Critical couplings of the tail 1/r⁵ with interior 2 − r in four dimensions, from Birman–Schwinger traces

In the continuum in four dimensions, H = −∇² − g v(r) (ħ = 1, mass ½), with v(r) = 2 − r for r < 1 and v(r) = 1/r⁵ beyond. Bound states with ℓ = 0 appear at couplings g₁ < g₂ < …. Bound the first two from the sums Tₙ = Σⱼ gⱼ⁻ⁿ, then repeat for ℓ = 1 and for ℓ = 2.

Bounds are rounded outwards (lower ones down, upper ones up). Percentages come from the printed numbers.

At zero energy and r < 1 the radial function is f, with f″ + 3f′/r = −g v f and f(0) = 1, and for r > 1 the decaying radial function is h/r², with h″ − h′/r = −g v h and h(∞) = 1. They match when the Jost function D(g) = f h + (f′h − f h′)/2, at r = 1, vanishes. In f = Σ(−g)ⁿfₙ and h = Σ(−g)ⁿhₙ, each order multiplies by v and then turns r^p into r^(p+2)/((p + 2)(p + 4)) inside, and r^(−p) into r^(2−p)/((p − 2)p) outside. With D = Σ(−g)ⁿdₙ:

f₁ = r²/4 − r³/15 and h₁ = 1/(15r³), so at r = 1, f₁ = 11/60, f₁′ = 3/10, h₁′ = −1/5
d₁ = 1/3 + 1/6 = 1/2 = 0.5
f₂ = r⁴/48 − 23r⁵/2100 + r⁶/720 and h₂ = 1/(720r⁶), so at r = 1, f₂ = 71/6300, f₂′ = 31/840, h₂′ = −1/120
d₂ = 107/3600 + 73/1800 + 1/180 = 91/1200 ≈ 0.07583333
f₃ = r⁶/1152 − 359r⁷/529200 + 173r⁸/1008000 − r⁹/71280 and h₃ = 1/(71280r⁹), so at r = 1, f₃ = 30323/87318000, f₃′ = 28381/16632000, h₃′ = −1/7920
d₃ = 15247/12700800 + 47/15120 + 53/43200 + 1/12960 = 7921/1411200 ≈ 0.005612954
d₄ ≈ 0.0002473279, d₅ ≈ 7.245932×10⁻⁶, d₆ ≈ 1.515120×10⁻⁷

Decimals are shown rounded, and later steps use unrounded values. D is the determinant Π(1 − g/gⱼ) of a positive kernel, so T₁ = d₁, T₂ = d₁T₁ − 2d₂, and so on by Newton's identities:

T₂ = 1/4 − 91/600 = 59/600 ≈ 0.09833333
T₃ = 59/1200 − 91/2400 + 7921/470400 = 13213/470400 ≈ 0.02808886
T₄ = 13213/940800 − 5369/720000 + 7921/2822400 − 228055651/230519520000 ≈ 0.008404651
T₅ ≈ 0.002536760, T₆ ≈ 0.0007670819

Positivity means Tₙ^(−1/n) < g₁ < Tₙ₋₁/Tₙ. By Bonferroni's inequalities, the first zero of D cut off at order n is a lower bound for odd n and an upper one for even n. A validated node count gives 3.3052522 < g₁ < 3.3052523, and brackets give each printed bound's relative error, from the middle of that interval.

n | Tₙ^(−1/n) | Tₙ₋₁/Tₙ | zero at order n
1 | 2.00 (39%) | none | 2.00 (39%)
2 | 3.18 (3.8%) | 5.09 (54%) | none
3 | 3.289 (0.49%) | 3.51 (6.2%) | 3.16 (4.4%)
4 | 3.3027 (0.077%) | 3.343 (1.1%) | 3.324 (0.57%)
5 | 3.30479 (0.014%) | 3.3132 (0.24%) | 3.3040 (0.038%)
6 | 3.305164 (0.0027%) | 3.3071 (0.056%) | 3.305318 (0.0020%)

Four traces also define a 2×2 Ritz problem, (T₁ − gT₂)(T₃ − gT₄) = (T₂ − gT₃)², or g² − 38.43419g + 116.7496 = 0. Its roots G₁ ≈ 3.32536 and G₂ ≈ 35.109 give g₁ ≤ 3.326, 1.8 times closer than T₃/T₄, and g₂ ≤ 35.2. Taking G₂⁻⁴ ≈ 6.58×10⁻⁷ out of T₄ raises that trace's bound from 3.302707 to g₁ ≥ 3.302771, which removes 2.5% of its error. Taking G₁⁻² ≈ 0.090432 out of T₂ gives g₂ ≥ 11.2, which is 21% below the node count's g₂ ≈ 14.213.

For ℓ = 1, the divisors are (p + 2)(p + 6) and (p − 2)(p + 2), and D = f h + (f′h − f h′)/4:
f₁ = r²/6 − r³/21 and h₁ = 1/(21r³), so at r = 1, f₁ = 5/42, f₁′ = 4/21, h₁′ = −1/7
d₁ = 1/6 + 1/12 = 1/4 = 0.25
f₂ = r⁴/96 − 11r⁵/1890 + r⁶/1260 and h₂ = 1/(1260r⁶), so at r = 1, f₂ = 163/30240, f₂′ = 131/7560, h₂′ = −1/210
d₂ = 7/720 + 43/3528 + 1/504 = 281/11760 ≈ 0.02389456
f₃ = r⁶/2880 − 667r⁷/2328480 + r⁸/12960 − r⁹/147420 and h₃ = 1/(147420r⁹), so at r = 1, f₃ = 23819/181621440, f₃′ = 823/1297296, h₃′ = −1/16380
d₃ = 23/79380 + 37/56448 + 29/105840 + 1/45360 = 1051/846720 ≈ 0.001241260
d₄ = 254959/6227020800
T₂ = 1/16 − 281/5880 = 173/11760 ≈ 0.01471088
T₃ = 173/47040 − 281/47040 + 1051/282240 = 403/282240 ≈ 0.001427863
T₄ = 403/1128960 − 48613/138297600 + 1051/3386880 − 254959/1556755200 ≈ 0.0001519948
Then g² − 86.18049g + 712.8074 = 0, so 9.006 ≤ g₁ ≤ 9.27 and, from T₂, 18.0 ≤ g₂ ≤ 77.0.

For ℓ = 2, the divisors are (p + 2)(p + 8) and (p − 2)(p + 4), and D = f h + (f′h − f h′)/6:
f₁ = r²/8 − r³/27 and h₁ = 1/(27r³), so at r = 1, f₁ = 19/216, f₁′ = 5/36, h₁′ = −1/9
d₁ = 1/9 + 1/18 = 1/6 ≈ 0.1666667
f₂ = r⁴/160 − 43r⁵/11880 + r⁶/1944 and h₂ = 1/(1944r⁶), so at r = 1, f₂ = 269/85536, f₂′ = 89/8910, h₂′ = −1/324
d₂ = 187/38880 + 67/11664 + 1/972 = 1351/116640 ≈ 0.01158265
f₃ = r⁶/5760 − 641r⁷/4324320 + 71r⁸/1710720 − r⁹/262440 and h₃ = 1/(262440r⁹), so at r = 1, f₃ = 66277/1050809760, f₃′ = 10067/33359040, h₃′ = −1/29160
d₃ = 7331/64665216 + 5459/23094720 + 43/419904 + 1/104976 = 49757/107775360 ≈ 0.0004616732
d₄ ≈ 0.00001212905
T₂ = 1/36 − 1351/58320 = 269/58320 ≈ 0.004612483
T₃ = 269/349920 − 1351/699840 + 49757/35925120 = 8023/35925120 ≈ 0.0002233256
T₄ ≈ 0.00003722094 − 0.00005342476 + 0.00007694554 − 0.00004851619 ≈ 0.00001222553
Then g² − 154.6268g + 2447.309 = 0, so 16.91 ≤ g₁ ≤ 17.90 and, from T₃, 27.3 ≤ g₂ ≤ 136.8.

In these two cases node counts give g₁ ≈ 9.0482 and 17.101, and g₂ ≈ 25.081 and 38.433, so g₂/g₁ goes from 4.30 to 2.77 and 2.25. Bargmann's 1/T₁ now falls short of g₁ by 56% and 65%, and T₂^(−1/2) by 8.9% and 14%. These intervals don't order the second ℓ = 0 level and the first ℓ = 2 level, which the node count puts at g ≈ 14.213 and 17.101.